Temple and Schur bounds for Ni₃Cu as a centred triangle

Site 1 is Cu²⁺ (s = 1/2); sites 2, 3, 4 are Ni²⁺ (s = 1). H = Σ J Sᵢ·Sⱼ over 6 bonds (model values, cm⁻¹):
J = 40 on 1–2, 1–4
J = 30 on 1–3
J = 8 on 3–4
J = −5 on 2–3
J = −4 on 2–4
Bound E(S), the lowest energy of total spin S, and find the ground state's spin.

Bounds are rounded outwards (lower ones down, upper ones up), and the squared elements w and the terms of Schur's sum are rounded up. Errors and differences come from the printed numbers.

With S(…) summing spins, H is H₀ = 8 S₃·S₄ − 5 S₂·S(3,4) + 40 S₁·S(2,3,4) plus V = −10 S₁·S₃ + S₂·S₄. If S(3,4) and S(2,3,4) have spins a and b, H₀ has Kambe's levels ε = 6.5 a(a+1) − 22.5 b(b+1) + 20 S(S+1) − 26. Piece by piece,
  −10 S₁·S₃ ≥ −10×(1/2)×1 = −5
  S₂·S₄ ≥ −1×(1 + 1) = −2
So V ≥ −5 − 2 = −7.

By Weyl, a sector's nth level is at least its nth ε − 7; ρ is this bound for n = 2. Its first Kambe state has ⟨H⟩ = η ≥ E, where each bond of V adds J × projection factors × the dot product of the groups it joins. V's squared elements w to other states follow from 6j symbols, and only nonzero ones are listed. Temple gives E ≥ η − Σw/(ρ − η) if η < ρ. The Schur complement gives E ≥ L if L < ρ and Σ w/(ε − 7 − L) ≤ η − L.

S = 5/2, 3 multiplets: (a, b) = (2, 3) at ε = −82, (1, 2) at 27, (2, 2) at 53.
  η = −82 − 10×(1/3)×(−2) + 1×(1/2)×2 = −223/3, between −74.3334 and −74.3333, and ρ = 20.
  To (1, 2) at 27: w = 10²×7/24 < 29.17
  To (2, 2) at 53: w = 10²×7/72 < 9.723
  Temple: E ≥ −74.3334 − 38.893/94.3333 ≥ −74.746.
  Schur: L = −74.722 works, as 29.17/94.722 + 9.723/120.722 ≤ 0.308 + 0.0806 = 0.3886 ≤ 0.3886.

S = 3/2, 5 multiplets: (a, b) = (1, 2) at ε = −73, (2, 2) at −47, (0, 1) at 4, (1, 1) at 17, …
  η = −73 − 10×(1/4)×(−3/2) + 1×(1/2) = −68.75, and ρ = −54.
  To (2, 2) at −47: w = (−10 + 4×1)²×3/64 = 1.6875
  To (0, 1) at 4: w = 10²×5/12 < 41.67
  To (1, 1) at 17: w = 10²×5/64 = 7.8125
  To (2, 1) at 43: w = 10²×1/192 < 0.5209
  Temple: E ≥ −68.75 − 51.6909/14.75 ≥ −72.255.
  Schur: L = −69.588 works, as 1.6875/15.588 + 41.67/66.588 + 7.8125/79.588 + 0.5209/105.588 ≤ 0.1083 + 0.6258 + 0.0982 + 0.005 = 0.8373 ≤ 0.838.

Diagonalization certifies −74.6988 ≤ E(5/2) ≤ −74.6987. Errors from that upper end, relative to η − E ≈ −74.3333 + 74.6987 = 0.3654, with Schur and Ritz keeping the lowest Kambe states exactly:
  Weyl: ≥ −89 (3914%)
  Temple: ≥ −74.746 (13%)
  1 state: ≥ −74.722 (6.4%), ≤ −74.3333 (100%)
  2 states: ≥ −74.7002 (0.41%), ≤ −74.626 (20%)
With the true second level, about 25.03, in place of ρ, Temple's formula would give −74.3333 − 38.893/99.3633 ≈ −74.725, an error of 7.2%.

For other spins Weyl gives E(1/2) ≥ −63 from (0, 1), E(7/2) ≥ 51 from (2, 3). So S = 5/2 is lowest, by between −69.588 + 74.6987 = 5.1107 and −68.75 + 74.6988 = 5.9488 cm⁻¹.